Certified correlations of a spin-½ Heisenberg strip with six sites and one pentagon per cell

Each cell n ∈ ℤ has spins aₙ, bₙ, cₙ, dₙ, fₙ and gₙ of length ½ (ħ = 1), and

H = Σₙ [aₙ·bₙ + dₙ·fₙ + aₙ·cₙ + cₙ·fₙ + bₙ·dₙ + dₙ·gₙ + gₙ·bₙ₊₁].

Bound the mean of O = cₙ·dₙ, averaged over n, in every ground state, and then other correlations.

Bounds are rounded outwards (lower ones down, upper ones up). Widths come from the printed bounds.

The spectrum of O runs from −0.75 to 0.25. A matrix-product state of bond dimension χ = 48 has energy at most U = −2.6414 per cell. A ground state of H is a trial state for H + tΣₙO, so if that operator's energy is at least L(t), then t⟨O⟩ ≥ L(t) − U.

For t = 0.5, that operator is the sum of the translates of

K = a₂·b₂ + d₂·f₂ + a₂·c₂ + c₂·f₂ + b₂·d₂ + 0.6 d₁·g₁ + 0.4 d₂·g₂ + g₁·b₂ + 0.5 c₂·d₂.

The cluster also holds f₁, which this operator leaves free but the sectors count. The lowest sectors of K begin at −2.6744 for total spin ½, −2.662 for 3/2 and −1.944 for 5/2. So ⟨O⟩ ≥ (−2.675 + 2.6414)/0.5 ≥ −0.068.

For t = −2, take

K = 0.6 a₁·b₁ + 0.4 a₂·b₂ + d₁·f₁ + a₁·c₁ + c₁·f₁ + b₁·d₁ + d₁·g₁ + g₁·b₂ − 2 c₁·d₁.

The lowest sectors of K begin at −3.103 for total spin 0, −3.094 for 1 and −2.236 for 2. So ⟨O⟩ ≤ (−3.103 + 2.6414)/(−2) ≤ 0.231.

Averaged over translations, any state's density matrix on the consecutive sites d₁, f₁, g₁, a₂, b₂, c₂, d₂, f₂, g₂, a₃, b₃ (written d₁…b₃) has equal marginals on its first and last five spins. Minimizing the energy over all such matrices, at round values of t picked with hindsight from the optimization below, gives:

t | L(t) | ⟨O⟩
−2 | −3.047 | ≤ 0.203
−1 | −2.836 | ≤ 0.195
−0.5 | −2.742 | ≤ 0.202
0.2 | −2.6422 | ≥ −0.004
0.5 | −2.633 | ≥ 0.016
1 | −2.701 | ≥ −0.060

With t optimized for each side, and shown rounded, the interval closes as follows. Each row rests on separate certificates, which are not printed. Widths are fractions of the operator's spectral range.

best cluster tried of each length, by L(0) | L(0) | best t (lower, upper) | ⟨O⟩ | width | time
g₁…g₂ | −2.866 | 1.25, −14 | −0.216 to 0.249 | 47% | 0.09 s
a₁…b₂ | −2.766 | 0.938, −2.9 | −0.221 to 0.228 | 45% | 0.1 s
d₁…g₂ | −2.707 | 0.635, −1.9 | −0.050 to 0.225 | 28% | 0.2 s
a₁…d₂ | −2.675 | 0.474, −0.97 | −0.027 to 0.196 | 22% | 0.8 s
d₁…b₃ | −2.665 | 0.37, −0.90 | 0.025 to 0.194 | 17% | 3 s

Without any U, d₁…b₃ allows −0.75 to 0.25; with U = −1.494 (χ = 1), −0.696 to 0.25; with U = −2.294 (χ = 2), −0.370 to 0.25; with U = −2.579 (χ = 4), −0.099 to 0.232; with U = −2.6368 (χ = 8), 0.013 to 0.199.

The same method bounds other means. The last two columns, from the density matrix that gives L(0) and from the trial state, are uncertified.

operator | spectral range | proved on d₁…b₃ | width | at L(0) | trial state
aₙ·bₙ | 1 | −0.632 to −0.088 | 54% | −0.411 | −0.576
dₙ·fₙ | 1 | −0.632 to −0.088 | 54% | −0.411 | −0.229
aₙ·cₙ | 1 | −0.689 to −0.115 | 57% | −0.413 | −0.212
cₙ·fₙ | 1 | −0.689 to −0.115 | 57% | −0.413 | −0.614
bₙ·dₙ | 1 | −0.321 to 0.017 | 34% | −0.116 | −0.121
dₙ·gₙ | 1 | −0.637 to −0.232 | 41% | −0.450 | −0.568
gₙ·bₙ₊₁ | 1 | −0.637 to −0.232 | 41% | −0.450 | −0.322
bₙ·cₙ | 1 | 0.025 to 0.194 | 17% | 0.128 | 0.113
cₙ·dₙ | 1 | 0.025 to 0.194 | 17% | 0.128 | 0.133

The sign of ⟨bₙ·dₙ⟩ stays open.